Bounds on the lowest ²Σ⁺ and ⁴Σ⁺ levels of He₃H⁴⁺ (line with spacings R, 3R/2 and R, R = 1.25 bohr)

Three electrons move in the continuum around fixed nuclei: He(1), He(2), H and He(3) lie on a line in that order, with spacings R, 3R/2 and R, where R = 1.25. In atomic units Ĥ = h₁ + h₂ + h₃ + 1/r₁₂ + 1/r₁₃ + 1/r₂₃, with h = −∇²/2 − 2/r_He(1) − 2/r_He(2) − 1/r_H − 2/r_He(3). Energies omit the nuclear repulsion, 2/1.25 + 4/1.25 + 2/1.875 + 2/3.125 + 4/3.125 + 4/4.375 ≈ 8.701. The point group is C∞v, of whose rotations about the z axis only multiples of 45° are used to sort the states. In each of the sectors ²Σ⁺ (totally symmetric) and ⁴Σ⁺, the levels are E₀ ≤ E₁ ≤ …, with each multiplet counted once. Enclose E₀.

Bounds are rounded outwards (lower ones and ρ down, upper ones up). Percentage gaps come from the printed numbers.

The simplest bound unites the centres. With the hydrogen-like g_A = −∇²/2 − 7/r_A, h = (2/7)g_He(1) + (2/7)g_He(2) + (1/7)g_H + (2/7)g_He(3), so dropping the repulsion and filling each g's shells gives at least −55.125 for doublets (1s² 2s) and −36.75 for quartets (1s 2s 2p). The states of h below −1.44 are counted by the eigenvalues above 1 of its Birman–Schwinger kernel. Expanding that in 1540 Sturmians, with a bound on the rest, shows that eigenvalue number 19 is at most 0.996, so there are only 18: 8×σ + 4×π + δ. Gaussian orbitals |i⟩ approximate those, and 3×σ + 2×π more allow for correlation. Bounds on their residuals prove h ≥ Σ eᵢ|i⟩⟨i| − 1.44(1 − P), where P projects on all 25. These are the main ones used below, with their radius about the centre of charge, their mean inverse distance from each kind of centre (which shows where they sit) and their e:

orbital | √⟨r²⟩ | ⟨1/r_He(1)⟩ | ⟨1/r_He(2)⟩ | ⟨1/r_H⟩ | ⟨1/r_He(3)⟩ | e
1σ | 1.49 | 1.28 | 1.74 | 0.46 | 0.29 | −4.974
2σ | 2.12 | 0.36 | 0.42 | 1.03 | 1.65 | −4.052
3σ | 1.92 | 1.49 | 1.15 | 0.48 | 0.48 | −3.768
4σ | 1.83 | 0.46 | 0.71 | 1.10 | 0.91 | −2.869
1π | 1.9 | 0.60 | 0.75 | 0.47 | 0.32 | −2.595
5σ | 2.5 | 0.51 | 0.58 | 0.50 | 0.34 | −2.114
1δ | 2.7 | 0.38 | 0.45 | 0.39 | 0.30 | −1.686

Without repulsion a configuration has its bare energy, the sum of its e. Bazley's projection restores part of the repulsion: by Cauchy–Schwarz, 1/r₁₂ is at least the operator that is (Q r₁₂ Q)⁻¹ on a set Q of orbital pairs and 0 elsewhere. One use of it is to split Ĥ into pairs, as half the sum of hᵢ + hⱼ + 2/rᵢⱼ. Each term is then above −8.390 (³Σ⁺) as a triplet and −8.397 (¹Σ⁺) as a singlet. That gives (3/4)(−8.390 − 8.397) ≥ −12.591 for doublets, which have on average 3/2 pairs of each kind, and (3/2)(−8.390) ≥ −12.585 for quartets, whose three pairs are all triplets. With the three projected repulsions kept together, a state with an electron outside P is only known to lie above the other two electrons' bound plus that electron's −1.44. That is a ceiling on the bounds, at −8.949 − 1.44 = −10.389 for doublets and −8.698 − 1.44 = −10.138 for quartets. With all pairs in Q, the sectors with the lowest bounds are:

sector | lowest configuration | bare | configurations | E₀ ≥
²Σ⁺ | (1σ)² 2σ | −4.974 − 4.974 − 4.052 = −14.000 | 883 | −12.353
²Π | (1σ)² 1π | −4.974 − 4.974 − 2.595 = −12.543 | 1086 | −10.562
²Δ | (1σ)² 1δ | −4.974 − 4.974 − 1.686 = −11.634 | 590 | ceiling
⁴Σ⁺ | 1σ 2σ 3σ | −4.974 − 4.052 − 3.768 = −12.794 | 345 | −11.513
⁴Π | 1σ 2σ 1π | −4.974 − 4.052 − 2.595 = −11.621 | 492 | −10.394
⁴Δ | 1σ 2σ 1δ | −4.974 − 4.052 − 1.686 = −10.712 | 256 | ceiling
⁴Σ⁻ | 1σ (1π)² | −4.974 − 2.595 − 2.595 = −10.164 | 257 | ceiling

The next bare energies in ²Σ⁺ are (1σ)² 3σ at −13.716, 1σ (2σ)² at −13.078 and (1σ)² 4σ at −12.817. The next bare energies in ⁴Σ⁺ are 1σ 2σ 4σ at −11.895, 1σ 3σ 4σ at −11.611 and 1σ 2σ 5σ at −11.140. With Q limited to pairs of the lowest orbitals (34 s in all), the ceiling and the first two levels' bounds are:

orbitals | ²Σ⁺ ceiling | E₀ ≥ | E₁ ≥ | ⁴Σ⁺ ceiling | E₀ ≥ | E₁ ≥
2 | −10.496 | −12.825 | −12.511 | −10.183 | −12.481 | −11.613
3 | −10.467 | −12.445 | −11.897 | −10.145 | −11.586 | −11.575
4 | −10.454 | −12.423 | −11.635 | −10.140 | −11.548 | −10.815
8 | −10.447 | −12.415 | −11.631 | −10.140 | −11.548 | −10.815
11 | −10.430 | −12.395 | −11.614 | −10.138 | −11.531 | −10.631
18 | −10.422 | −12.387 | −11.610 | −10.138 | −11.525 | −10.608
21 | −10.419 | −12.383 | −11.602 | −10.138 | −11.522 | −10.596
25 | −10.389 | −12.353 | −11.594 | −10.138 | −11.513 | −10.583

For a normalized ψ of K symmetrized correlated Gaussians, λ = ⟨Ĥ⟩ is an upper bound and r = (Ĥ − λ)ψ is the residual. If λ < ρ ≤ E₁, then (Ĥ − E₀)(Ĥ − ρ) ≥ 0, which gives Temple's E₀ ≥ λ − ‖r‖²/(ρ − λ). Even with half its kinetic energy, h is certified to stay above −8.1. So with T the electrons' kinetic energy and any s > 0, Ĥ + c ≥ (T + s)/2 for c = 24.3 + s/2. Dividing the product by Ĥ + c discounts the residual's short wavelengths, and gives the weighted bound E₀ ≥ λ − μ(ρ + c)/(ρ − λ) for a certified μ ≥ 2⟨r|(T + s)⁻¹|r⟩. Both norms are rounded up far enough to cover the rounding of λ.

²Σ⁺ has ρ = −11.594, s = 5 and c = 26.8:

K | λ | ‖r‖² | μ | Temple's bound | weighted bound | seconds
4 | −11.981 | 13.8 | 0.389 | −47.7 | −27.266 | 0.4
8 | −12.124 | 10.8 | 0.194 | −32.6 | −17.690 | 0.8
16 | −12.204 | 7.09 | 0.0838 | −23.9 | −14.293 | 1.9
32 | −12.243 | 5.17 | 0.0312 | −20.21 | −12.975 | 5.0
64 | −12.255 | 3.15 | 0.0109 | −17.03 | −12.506 | 16
128 | −12.2595 | 1.74 | 0.00293 | −14.88 | −12.3265 | 54
256 | −12.2605 | 0.905 | 0.000717 | −13.62 | −12.2769 | 200

In the last row ρ − λ = 0.6665, so the weighted bound subtracts 0.000717·15.206/0.6665 ≤ 0.0164.

⁴Σ⁺ has ρ = −10.583, s = 5 and c = 26.8:

K | λ | ‖r‖² | μ | Temple's bound | weighted bound | seconds
4 | −11.193 | 14.7 | 0.352 | −35.3 | −20.552 | 0.4
8 | −11.316 | 9.91 | 0.170 | −24.9 | −15.078 | 0.7
16 | −11.406 | 8.93 | 0.0847 | −22.3 | −13.075 | 1.6
32 | −11.441 | 5.03 | 0.0301 | −17.31 | −12.010 | 3.8
64 | −11.454 | 3.15 | 0.00945 | −15.08 | −11.630 | 13
128 | −11.4585 | 1.67 | 0.00238 | −13.37 | −11.5026 | 48
256 | −11.45946 | 0.893 | 0.000485 | −12.48 | −11.46844 | 200

In the last row ρ − λ = 0.87646, so the weighted bound subtracts 0.000485·16.217/0.87646 ≤ 0.00898.

Here are the lower bounds together. In brackets is each one's gap to the best upper bound, relative to the ionization energy (the ion's ground energy, from a separate trial function, less this level's upper bound: −8.874 + 12.260 = 3.386 for ²Σ⁺) and the mean electron repulsion (1.281 for ⁴Σ⁺).

method | ²Σ⁺ | ⁴Σ⁺
united centres | −55.125 (1266%) | −36.75 (1974%)
bare | −14.000 (51%) | −12.794 (104%)
pairs | −12.591 (9.8%) | −12.585 (88%)
Bazley, 25 orbitals | −12.353 (2.7%) | −11.513 (4.2%)
Temple | −13.62 (40%) | −12.48 (80%)
weighted | −12.2769 (0.48%) | −11.46844 (0.70%)
E₀ ∈ | [−12.2769, −12.2605] | [−11.46844, −11.45946]

⁴Σ⁺ − ²Σ⁺ is in [0.79206, 0.81744], and the first row whose bound on ⁴Σ⁺ proves that order is "Bazley, 25 orbitals". Adding at least 8.700 for the centres puts ²Σ⁺ above −3.577, at least 2.423 above separated ground-state He⁺ + He⁺ + He⁺ + H⁺ (−2 − 2 − 2 = −6). Adding at least 8.700 for the centres puts ⁴Σ⁺ above −2.769, at least 3.231 above separated ground-state He⁺ + He⁺ + He⁺ + H⁺. The lowest doublet is ²Σ⁺, as the same methods give ²Π ≥ −10.562 and at least −10.389 in every other sector. The lowest quartet is ⁴Σ⁺, as the same methods give ⁴Π ≥ −10.394 and at least −10.138 in every other sector. The last trial functions have these means, which are not bounds (Σ runs over the electrons or their pairs, and equivalent centres are averaged):

state | kinetic energy | r₁₂ | Σ1/rᵢⱼ | Σ1/r_He(1) | Σ1/r_He(2) | Σ1/r_H | Σ1/r_He(3)
²Σ⁺ | 5.708 | 2.78 | 1.586 | 2.933 | 3.450 | 1.858 | 2.464
⁴Σ⁺ | 6.670 | 2.95 | 1.281 | 3.067 | 3.181 | 1.893 | 2.510